Choosing N-representability conditions beyond P, Q and G: 8 electrons in 6 orbitals of tetrafluoroethylene with its C4–F6 bond stretched to 2.70 Å

Tetrafluoroethylene (C₂F₄, SMILES FC(F)=C(F)F, with its heavy atoms numbered from the left), with its C4–F6 bond stretched from 1.32 to 2.70 Å. It lies in the xy plane. Bond lengths in Å: C2–C4 1.33. We keep 8 electrons in 6 atom-centred combinations of RHF/6-31G orbitals, and freeze the other 40. They are 1 = sp(C4→F6), 2 = p(F6→C4), 3 = p(F6), 4 = pz(F6), 5 = pz(C2), 6 = pz(C4).

H = Σ h_pq E_pq + ½ Σ (pq|rs)(E_pq E_rs − δ_qr E_ps), where E_pq = a_p†a_q + b_p†b_q, and a and b annihilate up and down electrons. Our bounds are for this finite model, defined by these rounded integrals, with h_pq = h_qp, (pq|rs) = (qp|rs) = (rs|pq) and all others zero. All energies are in millihartree.
h11 = −2477, h22 = −4445, h33 = −4577, h44 = −4580, h55 = −1823, h66 = −2266, h12 = −37, h13 = −1, h23 = −1, h45 = −2, h46 = 8, h56 = −185
(11|11) = 648, (11|22) = 252, (11|33) = 227, (11|44) = 227, (11|55) = 301, (11|66) = 554, (22|22) = 821, (22|33) = 776, (22|44) = 777, (22|55) = 158, (22|66) = 210, (33|33) = 906, (33|44) = 817, (33|55) = 143, (33|66) = 190, (44|44) = 908, (44|55) = 143, (44|66) = 190, (55|55) = 641, (55|66) = 337, (66|66) = 627
(12|12) = 4, (15|15) = 1, (16|16) = 43, (23|23) = 43, (24|24) = 43, (25|25) = 1, (26|26) = 1, (34|34) = 45, (56|56) = 5
(11|12) = −10, (11|46) = −1, (11|56) = −2, (22|12) = −4, (22|45) = 1, (22|46) = −2, (22|56) = 1, (33|12) = −5, (33|45) = 1, (33|46) = −3, (33|56) = 1, (44|12) = −5, (44|45) = 1, (44|46) = −3, (44|56) = 1, (55|12) = −4, (55|13) = 1, (55|23) = 1, (55|56) = −1, (66|12) = −14, (66|46) = −2, (66|56) = 2
(13|23) = −1, (14|24) = −1, (15|16) = −2, (15|25) = 1, (16|24) = 1, (16|26) = 2

How cheaply can we bound the energy E of the lowest singlet to within 0.5? The variational 2-RDM (two-electron reduced density matrix) lower bound, or bootstrap, is a semidefinite program. Its unknowns are the one- and two-body moments (expectation values), and it minimizes ⟨H⟩ under conditions that the true state meets. The moments that it finds, the minimizer, need not be those of any state. They can be taken real, and averaged over spin rotations and the changes of orbitals' signs that leave H unchanged. We start with the sum rules ⟨N⟩ = 8, ⟨E_pq N⟩ = 8⟨E_pq⟩ and ⟨S²⟩ = 0, and with ⟨O†O⟩ ≥ 0 for every O that removes two electrons (the P condition), adds two (Q) or moves one (G). At each step we try further conditions, going on to larger ones, up to a limit, if none gains much. We shortlist them by their results, and from that list keep the cheapest that meets the target, or else the cheapest that gains at least half as much as the best.

For orbital 1, say, α1 = a1†a1, β1 = b1†b1, α1′ = 1 − α1, n1 = E11, m1 = 2 − n1, q1 = n1 − 1, S1 is its spin, and s1 projects on single occupation. A configuration lists the number of electrons in each orbital. The upper bound comes from a truncated configuration-interaction (CI) trial state, here CI with a fixed number of electrons in each group of orbitals (2 in {1,2}, 2 in {3}, 2 in {4}, 2 in {5,6}), at −17579.52. Its main configurations, with their weights rounded down, are 112211 59.6%, 112220 13.6%, 112202 12.7%, 022211 7.9%, 022202 2.8%, 202211 1.3%. We build several such states with the help of full CI, which is affordable here, and pick one with a small error. Full CI also guides the search, by showing how much is left to gain. Numbers are computed in floating point unless they are called proved. Proved bounds are rounded outwards. Unproved energies and gains can be off by 1 in their last digit, as we round them so that they add up. Working uses the printed numbers, an expectation value given without working uses the unrounded moments, and a 0 may be a small number rounded.

Step 1. P, Q and G give −17583.26, which leaves a gap of 3.74. We show a few of the moments, rounded, in units of 10⁻⁴. We mostly pick ones that differ a lot from the trial state's, or that a test below depends on.
moment | meaning | trial state | minimizer
S1·S2 | spin correlation of sp(C4→F6) and p(F6→C4) | −6386 | −6437
S1·S6 | spin correlation of sp(C4→F6) and pz(C4) | 526 | 716
S2·S5 | spin correlation of p(F6→C4) and pz(C2) | 526 | 710
S2·S6 | spin correlation of p(F6→C4) and pz(C4) | −598 | −728
S5·S6 | spin correlation of pz(C2) and pz(C4) | −5103 | −5208
E21 | an electron from sp(C4→F6) to p(F6→C4) | 6318 | 6315
E61² | a pair from sp(C4→F6) to pz(C4) | 0 | −43
Against the trial state, the minimizer changes the terms of H that move no electrons by −5.4. Among the others, it saves most on moving an electron from sp(C4→F6) to p(F6→C4) (−0.3), then a pair from sp(C4→F6) to pz(C4) (−0.2), then an electron from pz(F6) to pz(C4) (−0.2).

Erdahl's T1 condition is ⟨O†O + OO†⟩ ≥ 0 for any sum O of products of three annihilators. The three-body terms cancel. T2 is like T1, but for products of a creator followed by two annihilators. The negative eigenvalues of the whole T1 matrix, over spin orbitals, add up to −1016 in those units, with most weight on products of the orbitals 156 (20%), 256 (19%), 126 (17%) and 125 (16%). Those of T2 add up to −6095, led by 1†26 (5%), 2†15 (5%), 2†12 (5%) and 1†12 (5%).

To find the numbered tests, we scan thousands of simple inequalities at the minimizer, and pick a few that it breaks, favouring short ones with a large estimated gain.

(1) This tests the spins and occupations of sp(C4→F6), p(F6→C4) and pz(C4) with the T2 operators u = b2†a1a2 and v = b6†a1a6, writing (u,v) for ⟨u†v + vu†⟩.
(u,u) = ⟨α1α2β2′ + α1′α2′β2⟩ = ⟨β2 + α1α2 − α1β2 − α2β2⟩ = 5501 + 18 − 4309 − 1197 = 13
(v,v) = ⟨α1α6β6′ + α1′α6′β6⟩ = ⟨β6 + α1α6 − α1β6 − α6β6⟩ = 5030 + 2445 − 1968 − 1547 = 3960
(u,v) = ⟨−a2†b6†b2a6⟩ = −485
For O = 11u + v, (O,O) = 121(13) + 3960 + 22(−485) = −5137, which is impossible. The trial state gives 794.

(2) W = 5 S5·S6 − 3 S2·S5 vanishes unless pz(C2) has an unpaired electron. If only orbital 6 has one too, W ≥ −15/4, and if only 2 has, W ≥ −¾. If both have, W is ½ in the quartet and −4 or 3 in the doublets. So W ≥ −4 s5.
⟨4 s5 + 5 S5·S6 − 3 S2·S5⟩ = 4(6972) + 5(−5208) − 3(710) = −282, which is impossible. The trial state gives 503. Mixing in 282/785 ≈ 36% of the trial state would repair it, so alone it can close at most that much of the gap.

Braces limit O to some orbitals. Three sets in braces give the orbitals for each of O's three factors. Doublet or quartet limits O to that spin. We can ask that a few orbitals have a positive reduced density matrix, with only the electron numbers and spins that the other orbitals can complete. Its higher moments are new unknowns, shared with any other condition on those orbitals.
A condition's cost is its number of Lagrange multipliers: one for an equation or inequality, and r(r + 1)/2 for each spin block with r rows, which makes 2034 for P, Q and G. Its least eigenvalue is that of its matrix at the current minimizer, in the moments' units, with a row for each distinct product of operators. Its gain is the rise in the bound when we add it and solve again. A density matrix has a row for each allowed state. Higher moments are chosen to make the least eigenvalue as large as possible, even where kept conditions share them.
To search for good orbitals for a type of condition, we estimate the gains of many choices, solve with up to three of the most promising, and list the best. Other candidates may just take the orbitals of a numbered test. In all we solve with 14 conditions, and list 8.
condition | cost | least eigenvalue | gain
(2) alone | 1 | – | 0.20
(1) with any coefficients | 3 | −47 | 1.20
T1 on {1,5,6} | 37 | −86 | 1.50
T2 on {1,2}†{5,6}{5,6} | 39 | −117 | 2.15
quartet T2 on {1,2,6} | 45 | −61 | 1.59
density matrix of {2,5,6} | 91 | −13 | 2.28
quartet T2 on {2,5,6}†{2,5}{1,5,6} | 120 | −100 | 2.23
(1) for every choice of orbitals | 120 | – | 1.04
We keep (1) with any coefficients, and the gap falls to 2.54.

Step 2.
moment | meaning | trial state | minimizer
s1 | sp(C4→F6) singly occupied | 8610 | 8515
q1q2 | excess electrons in sp(C4→F6) times excess electrons in p(F6→C4) | −1390 | −1433
S1·S6 | spin correlation of sp(C4→F6) and pz(C4) | 526 | 651
S2·S6 | spin correlation of p(F6→C4) and pz(C4) | −598 | −698
E21 | an electron from sp(C4→F6) to p(F6→C4) | 6318 | 6375

The negative eigenvalues of T1 add up to −740, led by 156 (19%), 126 (15%), 256 (10%) and 125 (8%). Those of T2 add up to −3952, led by 2†56 (6%), 1†12 (5%), 5†12 (5%) and 2†15 (5%).

(3) X = q1 + q2, the electrons in sp(C4→F6) and p(F6→C4) less 2, takes integer values, so X² ≥ X.
⟨X⟩ = ⟨q1 + q2⟩ = −929 + 1030 = 101
⟨X²⟩ = ⟨2 − s1 − s2 + 2 q1q2⟩ = 20000 − 8515 − 8568 + 2(−1433) = 51
⟨½X(X − 1)⟩ = ½(51) − ½(101) = −25, which is impossible. The trial state gives 0.

(4) This tests the amplitude for moving an electron from sp(C4→F6) to p(F6→C4) with the T2 operators u = b1†a1a2, v = b2†a1a2 and w = b6†a2a6.
(u,u) = ⟨α1β1′α2 + α1′β1α2′⟩ = ⟨β1 − α1β1 + α1α2 − β1α2⟩ = 4536 − 278 + 53 − 4281 = 30
(v,v) = ⟨α1α2β2′ + α1′α2′β2⟩ = ⟨β2 + α1α2 − α1β2 − α2β2⟩ = 5515 + 53 − 4281 − 1231 = 56
(w,w) = ⟨α2α6β6′ + α2′α6′β6⟩ = ⟨β6 + α2α6 − α2β6 − α6β6⟩ = 5009 + 2604 − 3069 − 1573 = 2971
(u,v) = ⟨b2†b1 − b2†b1α1 − b2†b1α2⟩ = 3188 − 945 − 2267 = −24
(u,w) = ⟨a1†b6†b1a6⟩ = −434
(v,w) = ⟨a6†b2†b6a1⟩ = −76
For O = 7u + 3v + w, (O,O) = 49(30) + 9(56) + 2971 + 42(−24) + 14(−434) + 6(−76) = −2595, which is impossible. The trial state gives 561.

We solve with 15 conditions, and list 8.
condition | cost | least eigenvalue | gain
(3) alone | 1 | – | 0.08
(3) for every choice of orbitals | 15 | – | 0.08
T1 on {1,5,6} | 37 | −46 | 0.61
quartet T2 on {2,5,6}†{1,2}{2,6} | 45 | −34 | 0.61
quartet T2 on {1,2,6} | 45 | −48 | 0.39
density matrix of {2,5,6} | 91 | −7.0 | 1.08
T2 on {1,2,6}†{2}{1,6} | 99 | −46 | 0.35
T1 on {1,5}{1,5,6}{2,5,6} | 146 | −82 | 1.21
We keep T1 on {1,5,6}, and the gap falls to 1.93.

Step 3.
moment | meaning | trial state | minimizer
s2 | p(F6→C4) singly occupied | 8610 | 8567
S1·S5 | spin correlation of sp(C4→F6) and pz(C2) | −598 | −686
S2·S5 | spin correlation of p(F6→C4) and pz(C2) | 526 | 602
S2·S6 | spin correlation of p(F6→C4) and pz(C4) | −598 | −683
E21 | an electron from sp(C4→F6) to p(F6→C4) | 6318 | 6380

The negative eigenvalues of T1 add up to −374, led by 156 (11%), 256 (11%), 226 (11%) and 115 (11%). Those of T2 add up to −2192, led by 2†15 (7%), 1†26 (6%), 2†12 (5%) and 1†12 (5%).

(5) This tests the amplitude for moving two electrons from sp(C4→F6) and pz(C2) to p(F6→C4) and pz(C4) with the T2 operators u = b2†a1a2, v = b1†a5a6, w = b5†a1a5 and x = b5†a2a6.
(u,u) = ⟨α1α2β2′ + α1′α2′β2⟩ = ⟨β2 + α1α2 − α1β2 − α2β2⟩ = 54
(v,v) = ⟨β1′α5α6 + β1α5′α6′⟩ = ⟨β1 − β1α5 − β1α6 + α5α6⟩ = 3
(w,w) = ⟨α1α5β5′ + α1′α5′β5⟩ = ⟨β5 + α1α5 − α1β5 − α5β5⟩ = 2988
(x,x) = ⟨α2β5′α6 + α2′β5α6′⟩ = ⟨β5 − α2β5 + α2α6 − β5α6⟩ = 1700
(u,v) = 0
(u,w) = ⟨−a2†b5†b2a5⟩ = 401
(u,x) = ⟨a6†b2†b5a1⟩ = 130
(v,w) = ⟨a6†b5†b1a1⟩ = −21
(v,x) = ⟨−a5†b5†b1a2⟩ = −7
(w,x) = ⟨a2†a6†a5a1⟩ = 1631
For O = 12u − 3v − 2w + x, (O,O) = 144(54) + 9(3) + 4(2988) + 1700 − 72(0) − 48(401) + 24(130) + 12(−21) − 6(−7) − 4(1631) = −1407, which is impossible. The trial state gives 324. So alone it can close at most 1407/1731 ≈ 81% of the gap.

We solve with 11 conditions, and list 6.
condition | cost | least eigenvalue | gain
(5) alone | 1 | – | 0.20
(5) with any coefficients | 10 | −10 | 0.20
T1 on {4,5,6} | 37 | −1.8 | 0.01
quartet T2 on {2,5,6}†{1,6}{2,6} | 45 | −9.3 | 0.27
density matrix of {1,2,6} | 91 | −4.8 | 1.11
T1 on {6}{4,5,6}{1,2,5,6} | 135 | −18 | 0.31
We keep the density matrix of {1,2,6}, and the gap falls to 0.82.

Step 4. The unit is now 10⁻⁵.
moment | meaning | trial state | minimizer
m4 | holes in pz(F6) | 0 | 300
s5 | pz(C2) singly occupied | 68991 | 69050
q1q6 | excess electrons in sp(C4→F6) times excess electrons in pz(C4) | −1821 | −2234
S1·S4 | spin correlation of sp(C4→F6) and pz(F6) | 0 | −126
E21 | an electron from sp(C4→F6) to p(F6→C4) | 63180 | 63424
Against the trial state, the minimizer changes the terms of H that move no electrons by −0.07. Among the others, it saves most on moving an electron from sp(C4→F6) to p(F6→C4) (−0.47), then a pair from sp(C4→F6) to pz(C4) (−0.33), then an electron from pz(F6) to pz(C4) (−0.23).

The negative eigenvalues of T1 add up to −2658, led by 156 (13%), 556 (9%), 256 (9%) and 122 (9%). Those of T2 add up to −14020, led by 2†56 (8%), 1†56 (7%), 5†12 (5%) and 6†12 (5%).

(6) X = β1 + α5 + β5 + α6 + β6 − 2 takes integer values, so X(X − 1) ≥ 0.
⟨½X(X − 1)⟩ = ⟨3 − 2 β1 − 2 α5 − 2 β5 − 2 α6 − 2 β6 + β1α5 + β1β5 + β1α6 + β1β6 + α5β5 + α5α6 + β5α6 + α5β6 + β5β6 + α6β6⟩ = −26, which is impossible. The trial state gives 0.

We solve with 15 conditions, and list 8.
condition | cost | least eigenvalue | gain
quartet T2 on {2}†{6}{4,5} | 3 | −28 | 0.04
T1 on {4,5,6} | 37 | −39 | 0.01
quartet T2 on {2,5,6} | 45 | −29 | 0.05
T2 on {2,6}†{5}{1,6} | 46 | −33 | 0.06
(6) for every choice of orbitals | 60 | – | 0.05
density matrix of {1,5,6} | 91 | −15 | 0.37
T1 on {1,5}{5,6}{2,5,6} | 101 | −208 | 0.24
T1 on {6}{4,5,6}{1,2,5,6} | 135 | −105 | 0.13
We keep the density matrix of {1,5,6}, and the gap falls to 0.45.

T2′ extends T2 by letting each of its two squares add its own single annihilators, on any of the same orbitals, to O.
These four additions cost 222, and meet the target. Leaving out each addition in turn would lose 0.00, 0.00, 1.18 and 0.37. So T1 on {1,5,6}, the costliest that the target can spare, could now be dropped, which would save 37 and leave a gap of 0.45. For comparison, P, Q and G would leave 0.84 with all of T1 at a cost of 2695, or 0.35 with all of T2′ at a cost of 30201.

For the conditions that we kept, the Lagrange multipliers write H as a constant plus terms with nonnegative expectation values (a sum-of-squares certificate, too long to print). Rounding them and the trial state, checking in exact arithmetic and rounding the result outwards proves −17579.97 ≤ E ≤ −17579.51.
Evaluating the certificate in the trial state shows where the remaining gap is, rounded so as to add up: 0.01 in P, 0.30 in Q, 0.09 in G, 0.01 in the density matrix of {1,2,6} and 0.04 in the density matrix of {1,5,6}. The other conditions have under 0.01 each. Full CI gives −17579.80, so 0.28 of the gap is the trial state's own error.